Certified correlations of the spin-½ Heisenberg ladder with unequal diagonals

Each cell n ∈ ℤ has spins aₙ and bₙ of length ½ (ħ = 1), and

H = Σₙ [aₙ·aₙ₊₁ + bₙ·bₙ₊₁ + 0.5 aₙ·bₙ + 0.25 aₙ·bₙ₊₁ + 0.75 bₙ·aₙ₊₁].

Bound the mean of O = aₙ·aₙ₊₁, averaged over n, in every ground state, and then other correlations.

Bounds, including those on probabilities, are rounded outwards (lower ones down, upper ones up). Widths and probabilities come from the printed bounds.

The spectrum of O runs from −0.75 to 0.25. A matrix-product state of bond dimension χ = 48 has energy at most U = −0.9892 per cell. A ground state of H is a trial state for H + tΣₙO, so if that operator's energy is at least L(t), then t⟨O⟩ ≥ L(t) − U.

For t = 2, that operator is the sum of the translates of

K = 1.51 a₁·a₂ + 1.49 a₂·a₃ + 0.5 b₁·b₂ + 0.5 b₂·b₃ + 0.31 a₁·b₁ − 0.02 a₂·b₂ + 0.21 a₃·b₃ + 0.03 a₁·b₂ + 0.22 a₂·b₃ + 0.54 b₁·a₂ + 0.21 b₂·a₃.

The sectors of K begin at −2.030 for total spin 0, −2.032 for 1, −1.208 for 2 and 1.375 for 3. So ⟨O⟩ ≥ (−2.032 + 0.9892)/2 ≥ −0.522.

For t = −1, take

K = 0.49 b₁·b₂ + 0.51 b₂·b₃ + 0.02 a₁·b₁ + 0.15 a₂·b₂ + 0.33 a₃·b₃ + 0.24 a₁·b₂ + 0.01 a₂·b₃ + 0.08 b₁·a₂ + 0.67 b₂·a₃.

The sectors of K begin at −0.652 for total spin 0, −0.6683 for 1, −0.664 for 2 and 0.625 for 3. So ⟨O⟩ ≤ (−0.669 + 0.9892)/(−1) ≤ −0.320.

Averaged over translations, any state's density matrix on the consecutive sites a₁, b₁, a₂, b₂, a₃, b₃, a₄, b₄, a₅, b₅ (written a₁…b₅) has equal marginals on its first and last eight spins. Minimizing the energy over all such matrices, at round values of t picked with hindsight from the optimization below, gives:

t | L(t) | ⟨O⟩
−1 | −0.648 | ≤ −0.341
−0.5 | −0.813 | ≤ −0.352
−0.2 | −0.9315 | ≤ −0.288
1 | −1.452 | ≥ −0.463
2 | −1.905 | ≥ −0.458
5 | −3.290 | ≥ −0.461

With t optimized for each side, and shown rounded, the interval closes as follows. Each row rests on separate certificates, which are not printed. At infinite t, H drops out, which leaves a bound on O alone, such as an end of its spectrum. Widths are fractions of the operator's spectral range.

best cluster tried of each length, by L(0) | L(0) | best t (lower, upper) | ⟨O⟩ | width | time
a₁…b₂ | −1.537 | ∞, −1.165 | −0.75 to −0.158 | 59% | 0.05 s
a₁…a₃ | −1.285 | ∞, −1.066 | −0.501 to −0.191 | 31% | 0.06 s
a₁…b₃ | −1.073 | ∞, −0.95 | −0.501 to −0.321 | 18% | 0.09 s
a₁…a₄ | −1.067 | ∞, −0.91 | −0.501 to −0.326 | 18% | 0.1 s
a₁…b₄ | −1.067 | ∞, −0.928 | −0.501 to −0.327 | 17% | 0.2 s
a₁…a₅ | −1.030 | 8.9, −0.787 | −0.467 to −0.346 | 12% | 0.3 s
a₁…b₅ | −1.015 | 2.1, −0.65 | −0.458 to −0.356 | 10% | 0.8 s

Without any U, a₁…b₅ allows −0.468 to 0.25; with U = −0.62499 (χ = 1), −0.468 to 0.003; with U = −0.816 (χ = 2), −0.468 to −0.173; with U = −0.96 (χ = 4), −0.466 to −0.317; with U = −0.9847 (χ = 8), −0.460 to −0.350.

The same method bounds other means. The last two columns, from the density matrix that gives L(0) and from the trial state, are uncertified.

operator | spectral range | proved on a₁…b₅ | width | at L(0) | trial state
aₙ·aₙ₊₁ | 1 | −0.458 to −0.356 | 10% | −0.420 | −0.398
aₙ·bₙ | 1 | 0.089 to 0.245 | 16% | 0.201 | 0.204
aₙ·bₙ₊₁ | 1 | −0.304 to −0.060 | 24% | −0.187 | −0.168
bₙ·aₙ₊₁ | 1 | −0.453 to −0.135 | 32% | −0.303 | −0.338
bₙ·aₙ₊₂ | 1 | 0.101 to 0.242 | 14% | 0.199 | 0.202
aₙ·aₙ₊₂ | 1 | 0.123 to 0.244 | 12% | 0.201 | 0.171
aₙ·bₙ₊₂ | 1 | 0.046 to 0.222 | 18% | 0.162 | 0.116
bₙ·aₙ₊₃ | 1 | −0.288 to −0.061 | 23% | −0.180 | −0.161
aₙ·aₙ₊₃ | 1 | −0.337 to −0.069 | 27% | −0.203 | −0.127

These averages over n have consequences. The spins aₙ and aₙ₊₁ are entangled for at least some n, as −0.356 < −0.25, the limit for separable states, and form a singlet with mean probability 60.6 to 70.8%. The term 0.5 aₙ·bₙ has a positive mean energy, at least 0.044.